Weighted clusters for a compass-type model on a six-coordinated tetragonal net, K = (1, 1)

Spins 1/2 with Pauli matrices σ = (X, Y, Z) sit on an infinite six-coordinated tetragonal net. Its 3D cell has four sites (A1 to A4), and A4(−1,0,−1) is A4 shifted by (−1,0,−1) cells. Each cell's twelve bonds form two symmetry classes:
class 1, K₁ = 1: x-bonds A1–A4(−1,0,−1), A1–A4(0,1,−1), A2–A3, A2–A3(−1,1,0) (making chains)
class 2, K₂ = 1: y-bonds A1–A2, A1–A2(1,−1,0), A3–A4(−1,0,0), A3–A4(0,1,0); z-bonds A1–A2(1,0,0), A1–A2(0,−1,0), A3–A4, A3–A4(−1,1,0) (making sheets)
H = Σ K σᵞᵢσᵞⱼ counts each bond once. Here γ is the bond's own axis. Bound the ground-state energy per site, e.

Bounds are rounded outwards (lower ones down, upper ones up). Gaps and percentages come from the printed numbers.

Let k₁, k₂ be the means of ⟨σᵞσᵞ⟩ over each class. Then e = k₁ + 2k₂. A symmetry that permutes the bonds' axes permutes X, Y and Z with them, by a rotation that includes time reversal if the permutation is odd. A site's half of its bonds splits by axis into anticommuting sums, with norms (1, 1, 1) at A1. Their squares add, so e ≥ −√(1² + 1² + 1²) ≥ −1.7321.

Any state bounds e from above. These repeat a unit along the given cell vectors, perhaps with commuting or disjoint gates on top, so that interval arithmetic can evaluate them on the infinite lattice.
optimized unit | repeated by | e ≤
four unentangled spins | (1,0,0) (0,1,0) (0,0,1) | −1 + 10⁻⁶
four spins with 12 commuting gates exp(−iθSᶻSᶻ), one a bond, in local axes | (1,0,0) (0,1,0) (0,0,1) | −1.2286
one 16-site cluster | (2,0,0) (1,1,1) (0,2,0) | −1.1600
one 16-site cluster joined by four 4-site gates | (2,0,0) (1,1,1) (0,2,0) | −1.2498

For Anderson's cluster bound, spread one cell's total couplings, 4 for k₁ and 8 for k₂, over the matching terms in a cluster, to make an operator W. Averaged over its symmetry copies, ⟨W⟩ = 4e in the ground state, so e ≥ λ/4 for its lowest eigenvalue λ. The weights can be tuned, and other terms added with weights that cancel over equivalent places, since neither changes that average. These are six of 50 clusters tried with tuned weights, each the best trade-off of bound and simplicity in its size range, except V, picked as a weaker contrast:
I, A1 with four of its six neighbours: A1, A2(0,−1,0), A2, A2(1,−1,0), A4(−1,0,−1)
II, A1 with five of its six neighbours and one further site: A1, A2(0,−1,0), A2(1,0,0), A2, A2(1,−1,0), A4(−1,0,−1), A3
III, a class-2 bond with six of its ten neighbours and one further site: A1, A2, A3, A1(−1,1,0), A1(−1,0,0), A1(0,1,0), A2(1,0,0), A2(0,−1,0), A4(−1,1,−1)
IV, a class-2 bond with eight of its ten neighbours and one further site: A1, A2, A3, A1(−1,1,0), A1(−1,0,0), A1(0,1,0), A2(1,0,0), A2(0,−1,0), A4(−1,1,−1), A4(−1,0,−1), A4(0,1,−1)
V, a square with six of its 16 neighbours and one further site: A1, A2, A3, A2(1,−1,0), A4(−1,0,−1), A4(0,1,−1), A3(0,0,−1), A4, A4(−1,1,0), A3(1,−1,0), A3(−1,1,0)
VI, a class-2 bond with nine of its ten neighbours and two further sites: A1, A2, A3, A2(1,−1,0), A1(−1,1,0), A1(−1,0,0), A1(0,1,0), A2(1,0,0), A2(0,−1,0), A4(−1,1,−1), A4(−1,0,−1), A4(0,1,−1), A3(0,0,−1)

The table has certified lower bounds on e, with the number of free weights in brackets. The gap is from a row's best bound to the best trial state's energy, relative to that energy's magnitude, 1.2498.
cluster | sites | bonds by class | equal weights | tuned weights | added pair terms | added four-site terms | gap | seconds
I | 5 | 1+3 | −1.7951 | −1.7321 (1) | −1.7321 (4) | none free | 39% | <0.1
II | 7 | 3+4 | −1.9105 | −1.6983 (3) | −1.6983 (20) | −1.6983 (92) | 36% | 0.5
III | 9 | 3+8 | −1.8085 | −1.6188 (5) | −1.6154 (41) | not run | 29% | 2
IV | 11 | 5+8 | −1.6726 | −1.5803 (6) | −1.5207 (67) | not run | 22% | 11
V | 11 | 6+8 | −2.1341 | −2.0784 (5) | −2.0684 (34) | not run | 65% | 7
VI | 13 | 6+12 | −1.7079 | −1.5681 (10) | not run | not run | 25% | 14
On IV, tuned weights close 22% of the gap from −1.6726 and added pair terms 14%. The 9 sites of III beat the 11 of V by 0.453.

Number the sites of VI from 1 to 13. Each row's terms share its weight evenly.
for | terms | equal weight | mean in a ground state of that W | tuned weight
k₁ | 1–11, 1–12 | 4/3 | −0.412 | 1.73
k₁ | 2–3 | 2/3 | −0.522 | 1.62
k₁ | 3–4 | 2/3 | −0.907 | 0.15
k₁ | 6–10, 7–10 | 4/3 | −0.696 | 0.5
k₂ | 1–2 | 2/3 | −0.405 | 2.01
k₂ | 1–4 | 2/3 | −0.361 | 0.7
k₂ | 1–8, 1–9 | 4/3 | −0.627 | 1.58
k₂ | 2–5 | 2/3 | −0.670 | 0.67
k₂ | 2–6, 2–7 | 4/3 | −0.381 | 2.14
k₂ | 6–9, 7–8 | 4/3 | −0.542 | 0.68
k₂ | 10–13 | 2/3 | −0.385 | 0
k₂ | 11–13, 12–13 | 4/3 | −0.840 | 0.22
Equal weights let k₂ be −0.840 on 11–13 but −0.361 on the equivalent 1–4. Tuning gives these two terms the weights 0.11 and 0.70, and both means become −0.502 in a mixture of the tuned W's lowest states. With these rounded weights, interval Cholesky factorization proves W ≥ −6.2722, so e ≥ −1.5681.

The best lower bound is the table's entry for IV with added pair terms, whose certificate isn't printed. So −1.5207 ≤ e ≤ −1.2498, which is 0.2498 to 0.5207 below the unentangled state's −1. Diagonalizing 16 sites with periods (2,0,0) (0,2,0) (0,0,1) gives an uncertified −1.3667.
uncertified mean | optimum of cluster IV | best trial state | difference × coefficient in e
k₁ | −0.5423 | −0.7527 | −0.2104
k₂ | −0.4892 | −0.2486 | 0.4812
The last column adds up to 0.2708, which differs from cluster IV's gap of 0.2709 owing to rounding.

Retuning cluster IV, without added terms, at other values of K₂ gives these bounds, beside its uncertified means:
K₂ | e ≥ | k₁ | k₂
0.25 | −1.0364 | −0.96 | −0.15
0.5 | −1.1557 | −0.84 | −0.32
0.75 | −1.3457 | −0.70 | −0.43
1.25 | −1.8414 | −0.49 | −0.54
1.5 | −2.1188 | −0.42 | −0.57
2 | −2.7016 | −0.32 | −0.60
Used as a trial state at another K₂, the original ground state has energy e + (2k₂)(K₂ − 1), which can't be below that row's bound. Since e ≤ −1.2498, K₂ = 2 gives k₂ ≥ (−2.7016 + 1.2498)/2 ≥ −0.726 and K₂ = 0.25 gives k₂ ≤ (−1.0364 + 1.2498)/(−1.5) ≤ −0.142.